Sharing out the kinetic energy in He₂H₃⁶⁺ as a piece of the face-centred cubic lattice

Nuclei 1–5, of charges 1, 2, 1, 2, 1, are fixed at (0,1,1), (1,1,0), (2,0,0), (3,0,1) and (4,1,1), in units of 0.8/√2. An electron in ℝ³, at distances r₁, …, r₅ from them, has H = −½Δ − 1/r₁ − 2/r₂ − 1/r₃ − 2/r₄ − 1/r₅ in atomic units. How well do fragments of fewer than 5 nuclei bound its ground energy E from below?

Bounds are rounded outwards (lower ones down, upper ones up). Gaps, and the percentages of them closed, come from the printed bounds.

The point group C₂ makes the sites within {1,5} and {2,4} equivalent. The distances are
site | to 1 | to 2 | to 3 | to 4 | to 5
1 | 0 | 0.8 | 1.39 | 1.79 | 2.26
2 | 0.8 | 0 | 0.8 | 1.39 | 1.79
3 | 1.39 | 0.8 | 0 | 0.8 | 1.39

If H is an average of Hamiltonians with charges on fewer sites, E is at least the average of their ground energies, since H's ground state is a trial state for each of these fragments. If each fragment's weight is shared among its images under C₂, it's enough to match the total charges 2 on {1,5}, 4 on {2,4} and 1 on {3}. Single atoms do best with charge 7 each and the weights 2/7, 4/7 and 1/7, which gives E ≥ −24.5. For more sites, a search with linear programs picks weights, and charges in steps of 0.5. Pairs are certified in spheroidal coordinates, larger fragments by Birman–Schwinger.

With nearest-neighbour pairs:
−½Δ − 3/r₁ − 4/r₂ (sites 0.8 apart) ≥ −12.09, weight 2/3
−½Δ − 4/r₂ − 3/r₃ (sites 0.8 apart) ≥ −12.09, weight 1/3
The charges add up: (2/3)(3) = 2 on {1,5}; (2/3)(4) + (1/3)(4) = 4 on {2,4}; (1/3)(3) = 1 on {3}. So E ≥ −(2/3)(12.09) − (1/3)(12.09) ≥ −12.09.

With all pairs:
−½Δ − 3.5/r₁ − 3.5/r₃ (sites 1.39 apart) ≥ −8.99, weight 2/7
−½Δ − 3.5/r₁ − 3.5/r₄ (sites 1.79 apart) ≥ −8.21, weight 2/7
−½Δ − 3.5/r₂ − 3.5/r₄ (sites 1.39 apart) ≥ −8.99, weight 3/7
The charges add up: (2/7)(3.5) + (2/7)(3.5) = 2 on {1,5}; (2/7)(3.5) + (3/7)(7) = 4 on {2,4}; (2/7)(3.5) = 1 on {3}. So E ≥ −(2/7)(8.99) − (2/7)(8.21) − (3/7)(8.99) ≥ −8.77.

With triples:
−½Δ − 1.5/r₁ − 2/r₂ − 2.5/r₄ (sites 0.8, 1.79, 1.39 apart) ≥ −5.95, weight 7/52
−½Δ − 2/r₁ − 2.5/r₂ − 3/r₄ ≥ −8.15, weight 9/26
−½Δ − 2.5/r₁ − 2.5/r₃ − 2.5/r₅ (sites 1.39, 2.26, 1.39 apart) ≥ −7.01, weight 23/104
−½Δ − 2.5/r₂ − 1.5/r₃ − 2.5/r₄ (sites 0.8, 1.39, 0.8 apart) ≥ −7.65, weight 31/104
The charges add up: (7/52)(1.5) + (9/26)(2) + (23/104)(5) = 2 on {1,5}; (7/52)(4.5) + (9/26)(5.5) + (31/104)(5) = 4 on {2,4}; (23/104)(2.5) + (31/104)(1.5) = 1 on {3}. So E ≥ −(7/52)(5.95) − (9/26)(8.15) − (23/104)(7.01) − (31/104)(7.65) ≥ −7.46.

With quadruples:
−½Δ − 1.5/r₁ − 1.5/r₂ − 1/r₃ − 2/r₄ (sites 0.8, 1.39, 1.79, 0.8, 1.39, 0.8 apart) ≥ −5.86, weight 3/7
−½Δ − 1.5/r₁ − 2/r₂ − 1/r₃ − 2.5/r₄ ≥ −7.34, weight 1/7
−½Δ − 2/r₁ − 2/r₂ − 1.5/r₃ − 2.5/r₄ ≥ −8.65, weight 2/7
−½Δ − 2/r₁ − 2/r₂ − 2/r₄ − 2/r₅ (sites 0.8, 1.79, 2.26, 1.39, 1.79, 0.8 apart) ≥ −7.54, weight 1/7
The charges add up: (3/7)(1.5) + (1/7)(1.5) + (2/7)(2) + (1/7)(4) = 2 on {1,5}; (3/7)(3.5) + (1/7)(4.5) + (2/7)(4.5) + (1/7)(4) = 4 on {2,4}; (3/7)(1) + (1/7)(1) + (2/7)(1.5) = 1 on {3}. So E ≥ −(3/7)(5.86) − (1/7)(7.34) − (2/7)(8.65) − (1/7)(7.54) ≥ −7.11.

All 5 nuclei together, with 11 Sturmian shells each, give −6.951 ≤ E ≤ −6.934 in 2.2 s. Gaps are measured from −6.934.
fragments | site sets tried | lower | gap/(−E) | previous gap closed | added time
atoms | 3 | −24.5 | 253% | – | –
nearest-neighbour pairs | 2 | −12.09 | 74% | 71% | 0.3 s
all pairs | 6 | −8.77 | 26% | 64% | 0.3 s
triples | 6 | −7.46 | 7.6% | 71% | 13 s
quadruples | 3 | −7.11 | 2.5% | 67% | 19 s

By weight, the chosen pairs are 1.50 apart, against 1.32 over all 10 pairs. Searching again without one pair and its equivalents takes −8.77 to −10.46 for {2,4}, −9.27 for {1,3} and −8.81 for {1,4}. The pair bound lets each fragment choose its own state, with these uncertified moments:
state | ⟨−½Δ⟩ | ⟨1/r⟩ at 1,5 | ⟨1/r⟩ at 2,4 | ⟨1/r⟩ at 3
{1,3}, charges 3.5, 3.5 | 5.39 | 2.05 | – | 2.05
{1,4}, charges 3.5, 3.5 | 5.68 | 1.98 | 1.98 | –
{2,4}, charges 3.5, 3.5 | 5.39 | – | 2.05 | –
all 5 | 2.4 | 0.877 | 1.50 | 1.55
On average they pay 5.47 of kinetic energy for 14.2 of attraction, where the real state pays 2.4 for 9.3.

The nuclei repel by at least 17.00, so the −12.09 from nearest-neighbour pairs, unlike the atoms' bound, puts this geometry above −2, the energy of He⁺ and 4 distant bare nuclei.